A ground-state bootstrap for a spin-½ chain with XXZ, ZXX and Z terms

Each site n ∈ ℤ has a spin ½, with Pauli matrices Xₙ, Yₙ, Zₙ, and

H = Σₙ [XₙXₙ₊₁Zₙ₊₂ + ZₙXₙ₊₁Xₙ₊₂ − 0.5 Zₙ].

Without a trial state, bound ⟨ZₙZₙ₊₂⟩ and the energy per site, e, in every translation-invariant ground state.

Bounds are rounded outwards (lower ones down, upper ones up). Widths and percentages come from the printed bounds.

A ground state is stationary and no local operator A can lower its energy, so ⟨[H, A]⟩ = 0 and ⟨A†[H, A]⟩ ≥ 0. Here

[H, Xₙ] = 2i(−0.5Yₙ + Xₙ₋₂Xₙ₋₁Yₙ + YₙXₙ₊₁Xₙ₊₂),
[H, Yₙ] = 2i(0.5Xₙ − Xₙ₋₂Xₙ₋₁Xₙ + Zₙ₋₂Xₙ₋₁Zₙ + Xₙ₋₁ZₙZₙ₊₁ + Zₙ₋₁ZₙXₙ₊₁ − XₙXₙ₊₁Xₙ₊₂ + ZₙXₙ₊₁Zₙ₊₂),
[H, Zₙ] = 2i(−Zₙ₋₂Xₙ₋₁Yₙ − Xₙ₋₁YₙZₙ₊₁ − Zₙ₋₁YₙXₙ₊₁ − YₙXₙ₊₁Zₙ₊₂).

A semidefinite program over locally translation-invariant density matrices on four spins gives only ⟨ZₙZₙ₊₂⟩ ≥ −1. Each line adds one equation, or the real part of one inequality, rescaled and with its strings translated to the origin. It was picked for its gain and brevity, from up to 12 violated ones tried at that step. Its value at the previous optimum and the program's new bound follow.
- A = X₁X₂ + 2iY₁X₂ − 2Y₁Y₂: ⟨13Z₁ + 16X₁X₂ − 6Z₁Z₂ − 18X₁X₂Z₃ − 26Z₁X₂X₃ − 4X₁X₂Z₄ − 4Z₁X₃X₄ + 8X₁X₂Z₃Z₄ + 8Z₁X₂X₃Z₄ + 4Z₁Z₂X₃X₄⟩ ≥ 6 (was 0.00), and now ⟨ZₙZₙ₊₂⟩ ≥ −0.991.
- A = X₁Y₂: ⟨X₁X₂ − Y₁Y₂ + 2Z₁Z₂ − 2X₁X₃ + 2Z₁Z₃ − 2X₁X₂X₃X₄ + 2X₁X₂Y₃Y₄ + 2X₁Z₂X₃Z₄⟩ = 0 (was −7.83), and now ⟨ZₙZₙ₊₂⟩ ≥ −0.960.
- A = X₂ + X₁Z₂ − iZ₁Y₂: ⟨5Z₁ + 4Z₁Z₂ + 4X₁X₃ + 4Z₁Z₃ − 10X₁X₂Z₃ − 10Z₁X₂X₃ − 4Z₁X₃X₄ + 2X₁X₂Y₃Y₄ + 2X₁Z₂X₃Z₄ − 2Y₁Y₂X₃X₄ − 2Z₁X₂Z₃X₄⟩ ≥ 0 (was −3.56), and now ⟨ZₙZₙ₊₂⟩ ≥ −0.870.
- A = Z₁ − Y₁Y₂: ⟨2Z₁ − X₁X₂ + Y₁Y₂ + 2Z₁Z₂ − 2X₁X₃ + 2Z₁Z₃ − 8X₁X₂Z₃ − 8Z₁X₂X₃ + 2X₁X₂X₃X₄ − 2X₁X₂Y₃Y₄ − 2X₁Z₂X₃Z₄⟩ ≥ 0 (was −1.13), and now ⟨ZₙZₙ₊₂⟩ ≥ −0.857.

Starting afresh from ⟨ZₙZₙ₊₂⟩ ≤ 1:
- A = X₁ + iY₁: ⟨Z₁ + 4X₁X₂ − 4X₁X₂Z₃ − 4Z₁X₂X₃⟩ ≥ 1 (was 0.00), and still ⟨ZₙZₙ₊₂⟩ ≤ 1.
- A = X₁Y₂: ⟨X₁X₂ − Y₁Y₂ + 2Z₁Z₂ − 2X₁X₃ + 2Z₁Z₃ − 2X₁X₂X₃X₄ + 2X₁X₂Y₃Y₄ + 2X₁Z₂X₃Z₄⟩ = 0 (was 4.00), and now ⟨ZₙZₙ₊₂⟩ ≤ 0.965.
- A = X₂ − X₁Z₂ + iZ₁Y₂: ⟨Z₁ + 2X₁X₂ + 2Y₁Y₂ − 10X₁X₂Z₃ − 10Z₁X₂X₃ + 4Z₁X₃X₄ − 4X₁X₂X₃X₄ − 2X₁X₂Y₃Y₄ − 2X₁Z₂X₃Z₄ − 2Y₁Y₂X₃X₄ − 2Z₁X₂Z₃X₄⟩ ≥ 0 (was −8.60), and now ⟨ZₙZₙ₊₂⟩ ≤ 0.946.
- A = Y₁ − 2iX₁Z₂ + 2Y₁Z₂: ⟨5Z₁ + 8X₁X₂ + 4Z₁Z₂ − 54X₁X₂Z₃ − 8Y₁Y₂Z₃ − 22Z₁X₂X₃ − 8Z₁Y₂Y₃ + 8X₁X₂Z₄ − 8X₁X₂Z₃Z₄ + 8Z₁X₂X₃Z₄⟩ ≥ 8 (was −0.49), and now ⟨ZₙZₙ₊₂⟩ ≤ 0.921.

Starting afresh from e ≤ 1.501:
- A = X₁X₂ + iX₁Y₂ − Y₁Y₂: ⟨5Z₁ + 6X₁X₂ − 2Z₁Z₂ − 8X₁X₂Z₃ − 6Z₁X₂X₃ − 2X₁X₂Z₄ − 2Z₁X₃X₄ + 2X₁X₂Z₃Z₄ + 2Z₁X₂X₃Z₄ + 2Z₁Z₂X₃X₄⟩ ≥ 2 (was −17.44), and now e ≤ 0.642.
- A = Y₂ + Z₁Y₂: ⟨Z₁ − 2X₁X₂ + Z₁Z₂ − 4X₁X₂Z₃ − 6Z₁X₂X₃ − 2Z₁X₂X₃Z₄ − 2Z₁Z₂X₃X₄⟩ ≥ 0 (was −5.89), and now e ≤ 0.189.
- A = 2X₁X₂ − iX₁Y₂ + 2Y₁Y₂: ⟨Z₁ − 4X₁X₂ − 20X₁X₂Z₃ − 18Z₁X₂X₃ + 8X₁X₂Z₄ + 8Z₁X₃X₄ − 4X₁X₂Z₃Z₄ + 4Z₁X₂X₃Z₄ + 4Z₁Z₂X₃X₄⟩ ≥ 0 (was −15.99), and now e ≤ 0.044.

The state may be averaged over complex conjugation and over the Pauli strings that commute with H, which settles many equations. With the remaining ones that fit the window (for single strings A within it), and the inequalities of all A on k adjacent spins, the bounds are as follows. Widths are those of e, relative to the estimate |e| ≈ 1.24872 from the trial state below.

spins | k | equations | ⟨ZₙZₙ₊₂⟩ | e | width / |e| | time
3 | 1 | 0 | −0.993 to 1 | −2.036 to 0.001 | 163% | 0.07 s
4 | 2 | 2 | −0.763 to 0.845 | −1.501 to −0.126 | 110% | 0.1 s
5 | 3 | 10 | −0.394 to 0.449 | −1.286 to −0.474 | 65% | 0.6 s
6 | 3 | 46 | −0.341 to 0.414 | −1.284 to −0.491 | 64% | 5 s

A matrix-product state of bond dimension 32 has ⟨ZₙZₙ₊₂⟩ = 0.3172 and proves e ≤ −1.24872. On six spins:

conditions | ⟨ZₙZₙ₊₂⟩
equations only | −0.786 to 1
equations, k = 1 | −0.722 to 0.869
equations, k = 2 | −0.619 to 0.737
equations, k = 3 | −0.341 to 0.414
e ≤ −1.24872 only | 0.009 to 0.491
equations, k = 3, e ≤ −1.24872 | 0.064 to 0.343

The interval from commutators, of width 0.755, is 1.6 times wider than the one from the trial energy, of width 0.482. On six spins positivity alone gives e ≥ −1.284, and commutators add nothing to these digits. Without a trial state, the best bounds are −0.341 ≤ ⟨ZₙZₙ₊₂⟩ ≤ 0.414 and −1.284 ≤ e ≤ −0.491. They come from the first table's row for six spins. The programs' certificates are not printed.